Choosing N-representability conditions beyond P, Q and G: 9 electrons in 8 orbitals of FeN at 2.50 Å

FeN, with its nuclei 2.50 Å apart along z. We keep 9 electrons in 8 atom-centred combinations of ROHF/def2-SVP orbitals of the quartet, and freeze the other 24. They are 1 = s(Fe), 2 = sp(N→Fe), 3 = dxz(Fe), 4 = py(N), 5 = d(Fe), 6 = dyz(Fe), 7 = d′(Fe), 8 = px(N).

H = Σ h_pq E_pq + ½ Σ (pq|rs)(E_pq E_rs − δ_qr E_ps), where E_pq = a_p†a_q + b_p†b_q, and a and b annihilate up and down electrons. Our bounds are for this finite model, defined by these rounded integrals, with h_pq = h_qp, (pq|rs) = (qp|rs) = (rs|pq) and all others zero. Repulsion integrals under 2 were replaced by their mean field. All energies are in millihartree.
h11 = −2658, h22 = −3283, h33 = −4504, h44 = −2976, h55 = −4503, h66 = −4568, h77 = −4467, h88 = −3051, h12 = −125, h15 = −322, h17 = 204, h25 = 28, h27 = −19, h38 = 17, h46 = 23, h57 = 21
(11|11) = 281, (11|22) = 231, (11|33) = 371, (11|44) = 204, (11|55) = 370, (11|66) = 373, (11|77) = 370, (11|88) = 203, (22|22) = 686, (22|33) = 247, (22|44) = 583, (22|55) = 246, (22|66) = 248, (22|77) = 242, (22|88) = 617, (33|33) = 844, (33|44) = 209, (33|55) = 781, (33|66) = 796, (33|77) = 807, (33|88) = 208, (44|44) = 644, (44|55) = 208, (44|66) = 210, (44|77) = 206, (44|88) = 615, (55|55) = 851, (55|66) = 828, (55|77) = 779, (55|88) = 207, (66|66) = 880, (66|77) = 792, (66|88) = 208, (77|77) = 858, (77|88) = 205, (88|88) = 729
(12|12) = 9, (13|13) = 9, (14|14) = 3, (15|15) = 18, (16|16) = 9, (17|17) = 12, (24|24) = 42, (28|28) = 43, (35|35) = 32, (36|36) = 33, (37|37) = 22, (48|48) = 34, (56|56) = 18, (57|57) = 37, (67|67) = 38
(11|12) = 7, (11|15) = 16, (11|17) = −11, (11|25) = −3, (11|27) = 2, (11|46) = −2, (22|12) = 9, (22|15) = 10, (22|17) = −7, (22|25) = 10, (22|27) = −6, (22|46) = 5, (22|57) = −4, (33|12) = 6, (33|15) = 71, (33|17) = −46, (33|25) = −15, (33|27) = 12, (33|38) = −8, (33|46) = −11, (33|57) = −8, (44|12) = 2, (44|15) = 5, (44|17) = −3, (44|25) = 7, (44|27) = −4, (44|46) = 4, (44|57) = −2, (55|12) = 5, (55|15) = 75, (55|17) = −45, (55|25) = −18, (55|27) = 10, (55|38) = −7, (55|46) = −12, (55|57) = 9, (66|12) = 6, (66|15) = 74, (66|17) = −46, (66|25) = −17, (66|27) = 10, (66|38) = −8, (66|46) = −13, (66|57) = 6, (77|12) = 5, (77|15) = 67, (77|17) = −46, (77|25) = −16, (77|27) = 13, (77|38) = −8, (77|46) = −11, (77|57) = 8, (88|15) = 5, (88|17) = −3, (88|25) = 7, (88|27) = −5, (88|46) = 4, (88|57) = −2
(13|28) = 2, (13|35) = 6, (14|24) = 2, (15|17) = −7, (15|25) = −2, (15|46) = −2, (15|57) = −4, (16|24) = 2, (16|67) = −5, (17|57) = 4, (24|26) = 2, (35|37) = 8, (56|67) = 2

How cheaply can we bound the energy E of the lowest quartet to within 5? The variational 2-RDM (two-electron reduced density matrix) lower bound, or bootstrap, is a semidefinite program. Its unknowns are the one- and two-body moments (expectation values), and it minimizes ⟨H⟩ under conditions that the true state meets. The moments that it finds, the minimizer, need not be those of any state. They can be taken real, and averaged over spin rotations and the changes of orbitals' signs that leave H unchanged. For an open shell, averaging over rotations makes the program smaller but the bound weaker. We start with the sum rules ⟨N⟩ = 9, ⟨E_pq N⟩ = 9⟨E_pq⟩ and ⟨S²⟩ = 15/4, and with ⟨O†O⟩ ≥ 0 for every O that removes two electrons (the P condition), adds two (Q) or moves one (G). At each step we try further conditions, going on to larger ones, up to a limit, if none gains much. We shortlist them by their results, and from that list keep the cheapest that meets the target, or else the cheapest that gains at least two thirds as much as the best.

For orbital 1, say, n1 = E11, m1 = 2 − n1, q1 = n1 − 1, S1 is its spin, and z1 and s1 project on zero and single occupation. A configuration lists the number of electrons in each orbital. The upper bound comes from a trial state, here the lowest quartet eigenvector, at −19339.38. Its main configurations, with their weights rounded down, are 11112111 37.9%, 02112111 24.0%, 11111121 17.4%, 02111121 11.1%, 21111111 4.8%, 12111111 1.8%. Numbers are computed in floating point unless they are called proved. Proved bounds are rounded outwards. Unproved energies and gains can be off by 1 in their last digit, as we round them so that they add up. Working uses the printed numbers, an expectation value given without working uses the unrounded moments, and a 0 may be a small number rounded.

Step 1. P, Q and G give −19394.54, which leaves a gap of 55.16. We show a few of the moments, rounded, in units of 10⁻³. We mostly pick ones that differ a lot from the trial state's, or that a test below depends on.
moment | meaning | trial state | minimizer
q1 | excess electrons in s(Fe) | −283 | 3
m5q6 | holes in d(Fe) times excess electrons in dyz(Fe) | 1 | 173
q3m5 | excess electrons in dxz(Fe) times holes in d(Fe) | 0 | 95
S4·S6 | spin correlation of py(N) and dyz(Fe) | −176 | −402
E15 | an electron from d(Fe) to s(Fe) | −191 | −43
E12E83 | electrons from sp(N→Fe) to s(Fe) and from dxz(Fe) to px(N) | 66 | 366
E15E38 | electrons from d(Fe) to s(Fe) and from px(N) to dxz(Fe) | −23 | −267
Against the trial state, the minimizer changes the terms of H that move no electrons by −71.9. Among the others, it saves most on moving an electron from d(Fe) to s(Fe) (−5.5), then an electron from dxz(Fe) to px(N) (−4.8), then an electron from py(N) to dyz(Fe) (−4.4).

Erdahl's T1 condition is ⟨O†O + OO†⟩ ≥ 0 for any sum O of products of three annihilators. The three-body terms cancel. T2 is like T1, but for products of a creator followed by two annihilators. The negative eigenvalues of the whole T1 matrix, over spin orbitals, add up to −2786 in those units, with most weight on products of the orbitals 468 (3%), 348 (3%), 112 (3%) and 124 (2%). Those of T2 add up to −12627, led by 2†12 (1%), 1†12 (1%), 3†88 (1%) and 8†34 (1%).

To find the numbered tests, we scan thousands of simple inequalities at the minimizer, and pick a few that it breaks, favouring short ones with a large estimated gain.

(1) This tests the amplitude for moving two electrons from d(Fe) and px(N) to s(Fe) and dxz(Fe) with the T2 operators u = E38a8, v = E51a8 and w = E12a8, writing (u,v) for ⟨u†v + vu†⟩.
(u,u) = ⟨½ − ½ s8 − ½ q3q8⟩ = 500 − ½(976) − ½(−26) = 25
(v,v) = ⟨½ − ½ q1 − ½ q8 + ½ q1m5 + ½ q1q8 + ½ m5q8 − 2 S1·S5⟩ = 500 − ½(3) − ½(15) + ½(8) + ½(17) + ½(−3) − 2(86) = 330
(w,w) = ⟨½ − ½ q1q2 − ½ q1q8 + ½ q2q8 − 2 S1·S2⟩ = 500 − ½(−185) − ½(17) + ½(−38) − 2(−355) = 1275
(u,v) = ⟨½ E15E38⟩ = ½(−267) = −133.5
(u,w) = ⟨½ E12E83⟩ = ½(366) = 183
(v,w) = ⟨E12E15⟩ = −43
For O = 8u + 2v − w, (O,O) = 64(25) + 4(330) + 1275 + 32(−133.5) − 16(183) − 4(−43) = −2833, which is impossible. The trial state gives 3488. Mixing in 2833/6321 ≈ 45% of the trial state would repair it, so alone it can close at most that much of the gap.

(2) X = m5 − q3 − q6 − q7, or 5 less the electrons in dxz(Fe), d(Fe), dyz(Fe) and d′(Fe), takes integer values, so X² ≥ X.
⟨X⟩ = ⟨m5 − q3 − q6 − q7⟩ = 695 − 94 − 89 − 142 = 370
⟨X²⟩ = ⟨3 + m5 − s3 + 2 z5 − s6 − s7 − 2 q3m5 + 2 q3q6 + 2 q3q7 − 2 m5q6 − 2 m5q7 + 2 q6q7⟩ = 3000 + 695 − 880 + 2(6) − 888 − 846 − 2(95) + 2(23) + 2(−64) − 2(173) − 2(170) + 2(33) = 201
⟨½X(X − 1)⟩ = ½(201) − ½(370) = −84.5, which is impossible. The trial state gives 4.2.

T2′ extends T2 by letting each of its two squares add its own single annihilators, on any of the same orbitals, to O. Braces limit O to some orbitals. Three sets in braces give the orbitals for each of O's three factors. We can ask that a few orbitals have a positive reduced density matrix, with only the electron numbers and spins that the other orbitals can complete. Its higher moments are new unknowns, shared with any other condition on those orbitals.
A condition's cost is its number of Lagrange multipliers: one for an equation or inequality, and r(r + 1)/2 for each spin block with r rows, which makes 6304 for P, Q and G. Its least eigenvalue is that of its matrix at the current minimizer, in the moments' units, with a row for each distinct product of operators. Its gain is the rise in the bound when we add it and solve again. A density matrix has a row for each allowed state. Higher moments are chosen to make the least eigenvalue as large as possible, even where kept conditions share them.
To search for good orbitals for a type of condition, we estimate the gains of many choices, solve with up to three of the most promising, and list the best. Other candidates may just take the orbitals of a numbered test. In all we solve with 10 conditions, and list 7.
condition | cost | least eigenvalue | gain
(2) alone | 1 | – | 9.32
(1) alone | 1 | – | 0.25
(1) with any coefficients | 6 | −44 | 0.26
T1 on {1,2,5} | 37 | −51 | 2.23
density matrix of {1,2,8} | 104 | −2.3 | 3.78
T2′ on {3,8}†{4,6}{4,6} | 139 | −63 | 0.23
density matrices of {1,2,8}, {1,3,8} and {3,5,7} | 312 | −2.5 | 7.07
We keep (2) alone, and the gap falls to 45.84.

Step 2.
moment | meaning | trial state | minimizer
q2q8 | excess electrons in sp(N→Fe) times excess electrons in px(N) | −1 | −47
S3·S8 | spin correlation of dxz(Fe) and px(N) | −173 | −386
S4·S6 | spin correlation of py(N) and dyz(Fe) | −176 | −416
E15 | an electron from d(Fe) to s(Fe) | −191 | −65
E35E18 | electrons from d(Fe) to dxz(Fe) and from px(N) to s(Fe) | 14 | 235

The negative eigenvalues of T1 add up to −4051, led by 348 (3%), 468 (3%), 456 (3%) and 156 (2%). Those of T2 add up to −18142, led by 1†12 (1%), 2†12 (1%), 5†12 (1%) and 1†16 (1%).

(3) This tests the amplitude for moving two electrons from d(Fe) and px(N) to s(Fe) and dxz(Fe) with the T2 operators u = E18a8 and v = E53a8.
(u,u) = ⟨½ − ½ s8 − ½ q1q8⟩ = 500 − ½(970) − ½(30) = 0
(v,v) = ⟨½ − ½ q3 − ½ q8 + ½ q3m5 + ½ q3q8 + ½ m5q8 − 2 S3·S5⟩ = 500 − ½(106) − ½(2) + ½(97) + ½(−34) + ½(−2) − 2(140) = 196.5
(u,v) = ⟨½ E35E18⟩ = ½(235) = 117.5
For O = 3u − v, (O,O) = 9(0) + 196.5 − 6(117.5) = −508.5, which is impossible. The trial state gives 285. So alone it can close at most 508.5/793.5 ≈ 64% of the gap.

(4) X = q2 + q4 + q8, the electrons in sp(N→Fe), py(N) and px(N) less 3, takes integer values, so X² ≥ X.
⟨X⟩ = ⟨q2 + q4 + q8⟩ = 355 + 12 + 2 = 369
⟨X²⟩ = ⟨3 − s2 − s4 − s8 + 2 q2q4 + 2 q2q8 + 2 q4q8⟩ = 3000 − 619 − 967 − 970 + 2(−43) + 2(−47) + 2(11) = 286
⟨½X(X − 1)⟩ = ½(286) − ½(369) = −41.5, which is impossible. The trial state gives 20.8.

Doublet or quartet limits O to that spin.
We solve with 34 conditions, and list 12. From a long list like this one we also drop some at random, but never the best of all.
condition | cost | least eigenvalue | gain
(3) alone | 1 | – | 0.48
T2 on {1,5}†{8}{3,8} | 24 | −54 | 0.90
(4) for every choice of orbitals | 56 | – | 6.70
density matrix of {2,4,8} | 104 | −1.0 | 5.14
T1 on {1,2,8}{1,2,8}{1,2,3,5,7} | 685 | −62 | 4.20
density matrix of {1,2,5,7} | 878 | −2.5 | 7.48
quartet T2 on {1,2,5,7,8} | 1275 | −58 | 2.48
T2 on {1,2,4,5,7}†{3,8}{3,4,6,8} | 2155 | −124 | 4.29
T1 on {1,2,3,5,7,8} | 2695 | −84 | 7.25
quartet T2 on {1,2,5,7,8}†{1,3,5,7,8}{2,3,5,7,8} | 2850 | −62 | 2.96
T1 on {1,2,4,5,6,7,8} | 6958 | −102 | 8.43
T2′ on {1,2,4,6}†{2,4,6}{1,4,5,6,7} | 7962 | −128 | 5.56
We keep (4) for every choice of orbitals, and the gap falls to 39.14.

Step 3.
moment | meaning | trial state | minimizer
q1 | excess electrons in s(Fe) | −283 | −41
m5q6 | holes in d(Fe) times excess electrons in dyz(Fe) | 1 | 125
S4·S6 | spin correlation of py(N) and dyz(Fe) | −176 | −330
E15 | an electron from d(Fe) to s(Fe) | −191 | −100
E83E64 | electrons from dxz(Fe) to px(N) and from py(N) to dyz(Fe) | 1 | 505

The negative eigenvalues of T1 add up to −3436, led by 446 (3%), 344 (3%), 688 (3%) and 156 (2%). Those of T2 add up to −14825, led by 8†34 (1%), 6†34 (1%), 4†68 (1%) and 3†68 (1%).

(5) This tests the amplitude for moving two electrons from dxz(Fe) and py(N) to dyz(Fe) and px(N) with the T2 operators u = E38a8, v = E12a8, w = E51a8 and x = E68a4.
(u,u) = ⟨½ − ½ s8 − ½ q3q8⟩ = 33
(v,v) = ⟨½ − ½ q1q2 − ½ q1q8 + ½ q2q8 − 2 S1·S2⟩ = 1276
(w,w) = ⟨½ − ½ q1 − ½ q8 + ½ q1m5 + ½ q1q8 + ½ m5q8 − 2 S1·S5⟩ = 564
(x,x) = ⟨½ − ½ q4q6 + ½ q4q8 − ½ q6q8 − 2 S6·S8⟩ = 827
(u,v) = ⟨½ E12E83⟩ = 209
(u,w) = ⟨½ E15E38⟩ = −125
(u,x) = ⟨−½ E63E84 − ½ E83E64⟩ = −237
(v,w) = ⟨E12E15⟩ = −88
(v,x) = ⟨−½ E21E64⟩ = −185
(w,x) = ⟨−½ E64E15⟩ = 139
For O = 7u − v + w + x, (O,O) = 49(33) + 1276 + 564 + 827 − 14(209) + 14(−125) + 14(−237) − 2(−88) − 2(−185) + 2(139) = −2886, which is impossible. The trial state gives 2683. So alone it can close at most 2886/5569 ≈ 52% of the gap.

(6) X = m5 − q6, or 3 less the electrons in d(Fe) and dyz(Fe), takes integer values, so X² ≥ X.
⟨X⟩ = ⟨m5 − q6⟩ = 584 − 70 = 514
⟨X²⟩ = ⟨1 + m5 + 2 z5 − s6 − 2 m5q6⟩ = 1000 + 584 + 2(23) − 907 − 2(125) = 473
⟨½X(X − 1)⟩ = ½(473) − ½(514) = −20.5, which is impossible. The trial state gives 2.5.

Three-positivity is ⟨O†O⟩ ≥ 0 for every O with terms of degree one and three, with the three-body moments as new unknowns.
We solve with 14 conditions, and list 10.
condition | cost | least eigenvalue | gain
(5) alone | 1 | – | 0.35
(6) alone | 1 | – | 0.43
density matrix of {1,2,5,7} | 878 | −2.2 | 5.10
three-positivity on {1,2,8} | 1094 | −17 | 0.79
doublet T1 on {3,5,6,7}{4,5,7,8}{3,4,6,7,8} | 2211 | −81 | 1.71
three-positivity on {1,2,5,7} | 5732 | −55 | 4.64
T1 on {1,2,4,5,6,7,8} | 6958 | −82 | 7.34
T2′ on {1,2,3,5,8} | 10455 | −77 | 4.06
T2 on {1,2,4,5,7}†{1,3,4,8}{2,4,6,8} | 12015 | −79 | 6.17
all of T1 | 15792 | −98 | 13.41
We keep all of T1, and the gap falls to 25.73.

Step 4.
moment | meaning | trial state | minimizer
m5 | holes in d(Fe) | 364 | 580
q1 | excess electrons in s(Fe) | −283 | −93
q3 | excess electrons in dxz(Fe) | 0 | 88
s7 | d′(Fe) singly occupied | 706 | 801
E15 | an electron from d(Fe) to s(Fe) | −191 | −114
Against the trial state, the minimizer changes the terms of H that move no electrons by −11.4. Among the others, it saves most on moving an electron from d(Fe) to s(Fe) (−9.2), then an electron from py(N) to dyz(Fe) (−6.8), then an electron from dxz(Fe) to px(N) (−5.1).

The whole T1 matrix has hardly any negative part. The negative eigenvalues of T2 add up to −1927, led by 1†12 (5%), 2†12 (3%), 2†28 (2%) and 2†24 (2%).

(7) X = q3 + q7, the electrons in dxz(Fe) and d′(Fe) less 2, takes integer values, so X² ≥ X.
⟨X⟩ = ⟨q3 + q7⟩ = 88 + 190 = 278
⟨X²⟩ = ⟨2 − s3 − s7 + 2 q3q7⟩ = 2000 − 903 − 801 + 2(−26) = 244
⟨½X(X − 1)⟩ = ½(244) − ½(278) = −17, which is impossible. The trial state gives 1.6.

We solve with 9 conditions, and list 7.
condition | cost | least eigenvalue | gain
density matrix of {3,7} | 15 | −2.1 | 0.50
density matrix of {1,2,4,8} | 878 | −0.45 | 6.10
three-positivity on {1,2,5,7} | 5732 | −27 | 2.48
T1 on {1,2,4,5,6,7,8} | 6958 | 0.01 | 0.00
T2 on {1,2,3,5,7}†{3,5,7,8}{1,2,3,5,7,8} | 15365 | −34 | 2.00
T2′ on {1,2,5,6,7}†{1,2,5,6,7}{1,2,4,5,6,7} | 20428 | −47 | 2.68
T2 on {1,2,3,5,6,7}†{1,2,3,4,5,7,8}{1,2,3,4,5,7,8} | 51366 | −38 | 2.95
The last addition has cut the gain of T1 on {1,2,4,5,6,7,8} from 7.34 to 0.00. We keep the density matrix of {1,2,4,8}, and the gap falls to 19.63.

Step 5.
moment | meaning | trial state | minimizer
m5 | holes in d(Fe) | 364 | 621
q1 | excess electrons in s(Fe) | −283 | −57
S5·S7 | spin correlation of d(Fe) and d′(Fe) | 17 | 106
E15 | an electron from d(Fe) to s(Fe) | −191 | −69
E64 | an electron from py(N) to dyz(Fe) | 64 | 207

The negative eigenvalues of T2 add up to −1483, led by 1†12 (4%), 6†44 (3%), 3†88 (3%) and 2†12 (2%).

We solve with 5 conditions, and list 3.
condition | cost | least eigenvalue | gain
density matrix of {1,2,5,7} | 878 | −0.55 | 2.92
three-positivity on {1,2,5,7} | 5732 | −16 | 1.98
T2 on {1,2,3,5,6,7}†{1,2,3,4,5,7,8}{1,2,3,4,5,7,8} | 51366 | −38 | 2.04
We keep the density matrix of {1,2,5,7}, and the gap falls to 16.71.

In one more step we solve with 1 condition, but the one that we would keep narrows the gap by under 1%. We stop without it.

These five additions cost 17605, and fall short of the target. Leaving out each addition in turn would lose 0.00, 1.54, 9.81, 5.88 and 2.92. For comparison, P, Q and G would leave 43.77 with all of T1 at a cost of 15792, or 35.98 with all of T2′ at a cost of 164856.

For the member of the multiplet with Sz = S, which S₊ annihilates, instead of the average over rotations, P, Q and G alone would cost 18200 and leave an energy gap of 44.40.

For the conditions that we kept, the Lagrange multipliers write H as a constant plus terms with nonnegative expectation values (a sum-of-squares certificate, too long to print). Rounding them and the trial state, checking in exact arithmetic and rounding the result outwards proves −19356.10 ≤ E ≤ −19339.38.
Evaluating the certificate in the trial state shows where the remaining gap is, rounded so as to add up: 1.20 in Q, 6.49 in G, 0.03 in (2), 0.15 in (4) for every choice of orbitals, 4.76 in all of T1, 1.84 in the density matrix of {1,2,4,8} and 2.24 in the density matrix of {1,2,5,7}. The other condition has under 0.01.